Ground-state phase diagram of the Ising model on the triangular lattice

The infinite triangular lattice consists of the integer points (x, y), with metric R² = x² + xy + y². Each site has a spin σ = ±1, and H = Σ J σᵢσⱼ + Σ Y σᵢσⱼσₖσₗ, counting each pair once, with couplings labelled by symmetry class. Y acts on every image of the 4-site cluster (0,0), (1,0), (2,0), (0,1) (12 per site).

class | R² | example | pairs per site
1 | 1 | (0,0) to (1,0) | 3
2 | 3 | (0,0) to (1,1) | 3

Bound the ground-state energy per site, E₀, for all real J₁, J₂ and Y.

With spatial averages C = ⟨σᵢσⱼ⟩ and U = ⟨σᵢσⱼσₖσₗ⟩, the energy per site is E = 3J₁C₁ + 3J₂C₂ + 12YU. An inequality that holds in every state of a small cluster can be averaged over all the cluster's symmetry images. That makes it a linear constraint on these moments in any configuration, periodic or not. Below, a, b, c, … are the values on a cluster's sites, in order, and brackets give the classes of their pairs.

On the equilateral triangle a (2,0), b (0,1), c (1,2) [all pairs in class 2], ⟨(a+b+c)²⟩ = 3 + 6C₂ ≥ 1, as the sum is odd, so L₁ = 1 + 3C₂ ≥ 0.
On the equilateral triangle a (0,0), b (1,0), c (0,1) [all pairs in class 1], (a+b+c)² ≥ 1 gives L₂ = 1 + 3C₁ ≥ 0.
On a (0,0), b (1,0), c (2,0), d (0,1), add these lines, whose means follow the arrows:
  −(ad + bc) → −2C₁
  abcd → U
Over 2⁴ states the least sum is −1, so L₃ = 1 − 2C₁ + U ≥ 0.
On the sites of L₃, add:
  −ab → −C₁
  −cd → −C₂
  abcd → U
Over 2⁴ states the least sum is −1, so L₄ = 1 − C₁ − C₂ + U ≥ 0.
On the sites of L₃, add:
  ab → C₁
  −cd → −C₂
  −abcd → −U
Over 2⁴ states the least sum is −1, so L₅ = 1 + C₁ − C₂ − U ≥ 0.
On a (1,−1), b (0,0), c (1,0), d (2,0), e (0,1), add:
  −(ab + ac + be + ce) → −4C₁
  2ae + ad + de → 4C₂
  −(abcd + bcde) → −2U
Over 2⁵ states the least sum is −2, so L₆ = 1 − 2C₁ + 2C₂ − U ≥ 0.
On a (0,0), b (1,0), c (2,0), d (0,1), e (1,1), f (0,2), add:
  abcd + abce + abdf + adef + bcef + cdef → 6U
Over 2⁶ states the least sum is −2, so L₇ = 1 + 3U ≥ 0.
On a (1,−1), b (0,0), c (1,0), d (2,0), e (0,1), f (1,1), add:
  2ce + ab + bc + be + cf + df + ef → 8C₁
  2bf + ae + de → 4C₂
  −3(abcf + acef + bcde + bcdf) − 4(abcd + acdf) → −20U
Over 2⁶ states the least sum is −8, so L₈ = 2 + 2C₁ + C₂ − 5U ≥ 0.
On the centred hexagon a (1,0), b (2,0), c (0,1), d (1,1), e (2,1), f (0,2), g (1,2), add:
  2(ab + ac + ad + bd + be + cd + cf + de + df + dg + eg + fg) → 24C₁
  2(ae + af + bc + bg + cg + ef) → 12C₂
  −(abdf + abdg + acde + acdg + adeg + adfg + bcde + bcdf + bdef + bdfg + cdef + cdeg) → −12U
Over 2⁷ states the least sum is −8, so L₉ = 2 + 6C₁ + 3C₂ − 3U ≥ 0.
On the sites of L₉, add:
  −2(ab + ac + be + cf + eg + fg) − 10(ad + bd + cd + de + df + dg) → −72C₁
  −2(ae + af + bc + bg + cg + ef) → −12C₂
  7(abdf + abdg + acde + acdg + adeg + adfg + bcde + bcdf + bdef + bdfg + cdef + cdeg) → 84U
Over 2⁷ states the least sum is −48, so L₁₀ = 4 − 6C₁ − C₂ + 7U ≥ 0.

These enclose a polytope with 8 vertices. As E is linear, its least value at a vertex bounds E₀ from below.

vertex | k with Lₖ = 0 | C₁ | C₂ | U | E
I | 3, 4, 5, 6, 8 | 1 | 1 | 1 | 3J₁ + 3J₂ + 12Y
II | 1, 2, 7, 9 | −1/3 | −1/3 | −1/3 | −J₁ − J₂ − 4Y
III | 2, 4, 5, 7 | −1/3 | 1 | −1/3 | 3J₂ − J₁ − 4Y
IV | 1, 3, 6, 7, 10 | 1/3 | −1/3 | −1/3 | J₁ − J₂ − 4Y
V | 2, 5, 8, 9 | −1/3 | 1/3 | 1/3 | J₂ + 4Y − J₁
VI | 4, 7, 10 | 1/5 | 7/15 | −1/3 | (3J₁ + 7J₂ − 20Y)/5
VII | 3, 4, 10 | 3/7 | 3/7 | −1/7 | (9J₁ + 9J₂ − 12Y)/7
VIII | 1, 6, 8, 9 | 0 | −1/3 | 1/3 | 4Y − J₂

Periodic structures realize these:
I: σ = +1 everywhere.
II: σ = −1 only where y ≡ 0 mod 2 (2-site cell).
III: σ = −1 only where x − y ≡ 0 mod 3 (3-site √3×√3 cell).
IV: σ = −1 only where y ≡ 0, 1 mod 4 (4-site cell).
V: σ = −1 only where x − y ≡ 0, 1 mod 4 (4-site cell).
VI: σ = +1 only where x − y ≡ 0 mod 5 (5-site cell).
VII: σ = +1 only where 2x − y ≡ 0 mod 7 (7-site √7×√7 cell).
VIII: σ = −1 only at (0,0), (1,0), (1,1), (1,3), with periods (2,0), (−2,4) (8-site cell).

As all 8 are realized, the bound is always exact. A realized vertex is a ground state wherever no adjacent vertex (in brackets) is lower, for example:
II: J₂ ≥ 0 (III), J₁ ≥ 0 (IV), J₂ + 4Y ≥ 0 (V), J₁ + 8Y ≥ 0 (VIII).
III: J₁ + 4Y ≥ 0 (I), J₂ ≤ 0 (II), 4Y ≥ J₂ (V), J₁ ≥ J₂ (VI).
IV: J₁ + 2J₂ + 8Y ≥ 0 (I), J₁ ≤ 0 (II), 6J₂ ≥ J₁ (VI), J₁ + 8J₂ + 8Y ≥ 0 (VII), 8Y ≥ J₁ (VIII).
V: 2J₁ + J₂ + 4Y ≥ 0 (I), J₂ + 4Y ≤ 0 (II), J₂ ≥ 4Y (III), J₁ ≥ 2J₂ (VIII).
VI: J₂ ≥ J₁ (III), J₁ ≥ 6J₂ (IV), 6J₁ + 20Y ≥ J₂ (VII).
VII: J₁ + J₂ + 8Y ≥ 0 (I), J₁ + 8J₂ + 8Y ≤ 0 (IV), J₂ ≥ 6J₁ + 20Y (VI).
VIII: 3J₁ + 4J₂ + 8Y ≥ 0 (I), J₁ + 8Y ≤ 0 (II), J₁ ≥ 8Y (IV), 2J₂ ≥ J₁ (V).

The last table starts from the box in which each moment has its own range, and admits the Lₖ by cluster size. It counts the region's vertices and those that a structure realizes. The searches whose results were kept took 1 s.

inequalities | vertices | realized | relative volume
none | 8 | 1 | 11.6
up to 3 sites | 8 | 1 | 5.16
up to 4 sites | 8 | 2 | 2.24
up to 5 sites | 8 | 3 | 1.67
up to 6 sites | 8 | 6 | 1.03
up to 7 sites | 8 | 8 | 1.00